Testing a bound from the variance for a hindered plane rotor

(a) A plane rotor has H = −d²/dθ² + V with V = −(1/2) cos θ + (1/4) cos 2θ, on 2π-periodic functions and in units of its rotational constant. E₀ is its lowest energy. The ground state has no node, so work among states even in θ. With c = cos θ ∈ [−1, 1], V = c²/2 − c/2 − 1/4. The state ψ = 1 − c has mean energy η and variance σ². Let C = η − σ. Prove or refute the claim E₀ ≥ C.
(b) As in (a), with V = −cos θ + (1/4) cos 2θ (which becomes c²/2 − c − 1/4).

Bounds are rounded outwards (lower ones down, upper ones up), and in the proof C is rounded towards E₀. Gaps and percentages come from the rounded numbers as printed.

(a) For ψ = 1 − c, (H − 1)ψ = −c³/2 + c² − c/4 − 5/4. Averaging over the normalized measure, ⟨cⁿ⁺²⟩/⟨cⁿ⟩ = (n + 1)/(n + 2) and odd moments vanish, so ⟨c²⟩ = 1/2, ⟨c⁴⟩ = 3/8 and ⟨c⁶⟩ = 5/16. Then
  ‖ψ‖² = ⟨c² − 2c + 1⟩ = 1/2 + 1 = 3/2
  (ψ, (H − 1)ψ) = ⟨c⁴/2 − 3c³/2 + 5c²/4 + c − 5/4⟩ = 3/16 + 5/8 − 5/4 = −7/16
  ‖(H − 1)ψ‖² = ⟨c⁶/4 − c⁵ + 5c⁴/4 + 3c³/4 − 39c²/16 + 5c/8 + 25/16⟩ = 5/64 + 15/32 − 39/32 + 25/16 = 57/64
so η = 1 + (−7/16)/(3/2) = 17/24 and σ² = (57/64)/(3/2) − (7/24)² = 293/576. So C = 17/24 − √(293/576) = 17/24 − √293/24 > −0.0049. Some point of the spectrum lies within σ of η, but it need not be the lowest.

Take ψ = 1 + 2c/5, so that ψ′ = −(2/5) sin θ. Averaging over the normalized measure, ⟨cⁿ⁺²⟩/⟨cⁿ⟩ = (n + 1)/(n + 2) and odd moments vanish, so ⟨c²⟩ = 1/2 and ⟨c⁴⟩ = 3/8. Then
  norm = ⟨4c²/25 + 4c/5 + 1⟩ = 2/25 + 1 = 27/25
  kinetic = ⟨−4c²/25 + 4/25⟩ = −2/25 + 4/25 = 2/25
  potential = ⟨2c⁴/25 + 8c³/25 + 3c²/50 − 7c/10 − 1/4⟩ = 3/100 + 3/100 − 1/4 = −19/100
and E₀ ≤ (2/25 − 19/100)/(27/25) = −11/108 < −0.1018. That is less than C, so the claim is false.

A valid lower bound. For real W(θ), integrating ‖ψ′ + Wψ‖² by parts gives H = A†A + U, with A = d/dθ + W and U = V + W′ − W². As A†A ≥ 0, E₀ ≥ inf U, and a number lies under U if the difference can be written with no negative term. With W = (bc + a) sin θ, U = b²c⁴ + 2abc³ + (a² − b² + 2b + 1/2)c² + (−2ab + a − 1/2)c − a² − b − 1/4, and inf U is largest near a = 0.356 and b = −0.242. For W = (9/25 − 6c/25) sin θ,
  W′ = −12c²/25 + 9c/25 + 6/25 and W² = −36c⁴/625 + 108c³/625 − 9c²/125 − 108c/625 + 81/625
  U = 36c⁴/625 − 108c³/625 + 23c²/250 + 41c/1250 − 349/2500
  U + 29/200 = (c + 1/6)²[(1 − c)(84/625 − 36c/625) + 1/150] + (1/75)(c − 1/3)² ≥ 0
so E₀ ≥ −29/200 = −0.145.

So −0.1450 ≤ E₀ ≤ −0.1018, a gap of 16% of the zero-point energy (0.270). Numerically (uncertified) E₀ ≈ −0.10457. On the same scale the lower bound misses it by 15%, and the upper by 1.0%. C ≈ −0.00489 lies above the numerical E₀ by 37% of that scale. The next level in this sector is near 1.20, against η ≈ 0.708.

(b) For ψ = 1 − c, (H − 1)ψ = −c³/2 + 3c²/2 − 3c/4 − 5/4. Averaging over the normalized measure, ⟨cⁿ⁺²⟩/⟨cⁿ⟩ = (n + 1)/(n + 2) and odd moments vanish, so ⟨c²⟩ = 1/2, ⟨c⁴⟩ = 3/8 and ⟨c⁶⟩ = 5/16. Then
  ‖ψ‖² = ⟨c² − 2c + 1⟩ = 1/2 + 1 = 3/2
  (ψ, (H − 1)ψ) = ⟨c⁴/2 − 2c³ + 9c²/4 + c/2 − 5/4⟩ = 3/16 + 9/8 − 5/4 = 1/16
  ‖(H − 1)ψ‖² = ⟨c⁶/4 − 3c⁵/2 + 3c⁴ − c³ − 51c²/16 + 15c/8 + 25/16⟩ = 5/64 + 9/8 − 51/32 + 25/16 = 75/64
so η = 1 + (1/16)/(3/2) = 25/24 and σ² = (75/64)/(3/2) − (1/24)² = 449/576. So C = 25/24 − √(449/576) = 25/24 − √449/24 > 0.1587.

Take ψ = 1 + 2c/3, so that ψ′ = −(2/3) sin θ. Averaging over the normalized measure, ⟨cⁿ⁺²⟩/⟨cⁿ⟩ = (n + 1)/(n + 2) and odd moments vanish, so ⟨c²⟩ = 1/2 and ⟨c⁴⟩ = 3/8. Then
  norm = ⟨4c²/9 + 4c/3 + 1⟩ = 2/9 + 1 = 11/9
  kinetic = ⟨−4c²/9 + 4/9⟩ = −2/9 + 4/9 = 2/9
  potential = ⟨2c⁴/9 + 2c³/9 − 17c²/18 − 4c/3 − 1/4⟩ = 1/12 − 17/36 − 1/4 = −23/36
and E₀ ≤ (2/9 − 23/36)/(11/9) = −15/44 < −0.3409. That is less than C, so the claim is false.

A valid lower bound. With W = (bc + a) sin θ, U = b²c⁴ + 2abc³ + (a² − b² + 2b + 1/2)c² + (−2ab + a − 1)c − a² − b − 1/4, and inf U is largest near a = 0.626 and b = −0.260. For W = (16/25 − 7c/25) sin θ,
  W′ = −14c²/25 + 16c/25 + 7/25 and W² = −49c⁴/625 + 224c³/625 − 207c²/625 − 224c/625 + 256/625
  U = 49c⁴/625 − 224c³/625 + 339c²/1250 − c/625 − 949/2500
  U + 39/100 = (1 − c)[c²(7/25 − 49c/625) + (11c/1250 + 13/1250)] ≥ 0
so E₀ ≥ −39/100 = −0.39.

So −0.3900 ≤ E₀ ≤ −0.3409, a gap of 12% of the zero-point energy (0.408). Numerically (uncertified) E₀ ≈ −0.34210. On the same scale the lower bound misses it by 12%, and the upper by 0.29%. C ≈ 0.15877 lies above the numerical E₀ by 123% of that scale. The next level in this sector is near 1.36, against η ≈ 1.04.